A donor in a prolate valley

The masses along x, y and z are 1, 1 and 10. In effective atomic units H = ½p_x² + ½p_y² + 0.05p_z² − 1/r. Enclose E, the second level with L_z = m = 0 and odd parity under z → −z, in the 3D continuum.

Bounds are rounded outwards (lower ones down, upper ones up). Gaps and percentages come from the printed numbers.

Lowering every inverse mass to 0.1 leaves a Coulomb level with n = 3, so E ≥ −1/(2·0.1·3²) ≥ −0.5556.

To prove E ≥ ε, show that H − ε has at most one negative eigenvalue. For a share t of the kinetic energy, write H − ε = [t(p² + λ²)/2 − 1/r] + W. The bracket is diagonal in the Sturmians, which are Coulomb functions with the common exponent λ and ⟨1/r⟩ = 1. Its entries are tλn − 1, with n = radial nodes + ℓ + 1, so only the first few are negative. W is a sum of squares ‖Xψ‖². Projecting each Xψ on a few Sturmians can only lower it, and leaves a finite matrix (Bazley–Fox).

Take t = 0.1, λ = 2.3 and ε = −0.2646, so that W = 0.45(p_x² + p_y²) + 0.0001. Drop the last term, which is positive. Let c₁ to c₁₂ be ψ's coefficients on (nℓ) = 2p, 3p, 4p, 4f, 5p, 5f, 6p, 6f, 6h, 7p, 7f, 7h. The bracket is nonnegative on all others, and on these it gives
  −0.54c₁² − 0.31c₂² − 0.08c₃² − 0.08c₄² + 0.15c₅² + 0.15c₆² + 0.38c₇² + 0.38c₈² + 0.38c₉² + 0.61c₁₀² + 0.61c₁₁² + 0.61c₁₂².
Projected on n ≤ 6, the term in p_x² + p_y² adds
  0.8214(c₁ + (12/25)c₂ − (2√10/125)c₃ + 0.9107c₄ − (√5/25)c₅ + (9√5/50)c₆ − (3√35/125)c₇ + (9√10/125)c₈ − (√14/50)c₁₀ + (3√3/50)c₁₁)²
  + 0.9936(c₂ + (7√10/40)c₃ − (√10/40)c₄ − (√5/12)c₅ + (3√5/8)c₆ − (√35/20)c₇ + (3√10/20)c₈ − (√14/24)c₁₀ + (√3/8)c₁₁)²
  + 1.087(c₃ − (1/7)c₄ + (√2/3)c₅ − (√2/14)c₆ − (√14/7)c₇ + (6/7)c₈ − (√35/21)c₁₀ + (√30/14)c₁₁)²
  + 1.290(c₄ + (5√2/24)c₆ − (1/6)c₈ + (√35/6)c₉ − (√30/72)c₁₁ + (√105/36)c₁₂)²
  + 0.9660(c₅ − (3/14)c₆ − (√70/14)c₁₀ + (3√15/14)c₁₁)²
  + 1.232(c₆ − (√15/15)c₁₁ + (√210/15)c₁₂)².
The sum has the diagonal 0.281, 0.873, 1.31, 1.92, 1.40, 2.38, 0.794, 1.48, 1.63, 1.07, 1.59, 1.86. Eliminating c₁₂ down to c₁ gives the pivots 1.86, 1.53, 0.803, 1.56, 1.27, 0.485, 1.32, 0.587, 0.856, 0.205, 0.030, −0.460. With only one negative pivot, E ≥ −0.2646.

Now every square is projected on n ≤ N + 1 and ℓ ≤ max ℓ + 1. The upper bound is Rayleigh–Ritz's on n ≤ N, with its own λ, and both are checked in interval arithmetic.
N | max ℓ | functions | λ | t | lower | upper | gap/binding | seconds, given λ
3 | 2 | 2 | 2.6 | 0.099 | −0.35 | −0.120 | 1.1 | 0.04
4 | 3 | 4 | 2.6 | 0.098 | −0.34 | −0.136 | 1.0 | 0.05
6 | 5 | 9 | 2.6 | 0.073 | −0.250 | −0.176 | 0.37 | 0.04
8 | 7 | 16 | 2.6 | 0.063 | −0.216 | −0.1927 | 0.12 | 0.04
11 | 10 | 30 | 2.6 | 0.06 | −0.2032 | −0.1993 | 0.019 | 0.05
15 | 11 | 54 | 2.6 | 0.059 | −0.20142 | −0.20060 | 0.0041 | 0.05
21 | 13 | 98 | 2.6 | 0.059 | −0.201101 | −0.200918 | 9.1e-4 | 0.07
29 | 16 | 168 | 2.6 | 0.059 | −0.201033 | −0.200988 | 2.2e-4 | 0.1
41 | 20 | 310 | 4 | 0.025 | −0.2010126 | −0.2010096 | 1.5e-5 | 0.3
57 | 25 | 572 | 5 | 0.016 | −0.201011187 | −0.201011139 | 2.4e-7 | 1
The binding energy obeys 0.201011139 ≤ −E ≤ 0.201011187, and relative gaps use its lower end. The earlier lower bounds fall short of the best upper one by 176% (heaviest mass) and 32% (the worked projection).

At N = 41 and ε = −0.2010126, W = 0.4875(p_x² + p_y²) + 0.0375p_z² + 0.0010126. Without the term in p_x² + p_y², the bound is −0.96; without p_z², the bound is −0.38.

Keeping only the lowest angular momenta, at N = 41 and the same λ, with t searched afresh:
max ℓ | its weight in ψ at N = 57 (uncertified) | lower | upper
1 | 0.7547 | −0.39 | −0.120
3 | 0.1760 | −0.272 | −0.167
5 | 0.0494 | −0.225 | −0.188
7 | 0.0145 | −0.2073 | −0.1970
9 | 0.0040 | −0.2026 | −0.1998

The best Ritz function's moments (uncertified) are ⟨1/r⟩ ≈ 0.402, ⟨x² + y²⟩ ≈ 8.26, ⟨z²⟩ ≈ 5.24, ⟨p_x² + p_y²⟩ ≈ 0.203 and ⟨p_z²⟩ ≈ 1.99.

Other levels, bounded the same way:
sector | level | lower | upper | level − E ≥ | ≤
m = 0, even in z | 1 | −0.92240 | −0.92238 | −0.72139 | −0.72136
m = 1, even in z | 1 | −0.17378 | −0.17377 | 0.02723 | 0.02725
m = 1, odd in z | 1 | −0.11735 | −0.11733 | 0.08366 | 0.08369
m = 0, odd in z | 1 | −0.39538 | −0.39535 | −0.19437 | −0.19433

Varying the mass along z:
mass along z | binding at least | at most
3 | 0.10584 | 0.10586
7 | 0.16778 | 0.16780
10 | 0.20101 | 0.20102
14 | 0.23646 | 0.23647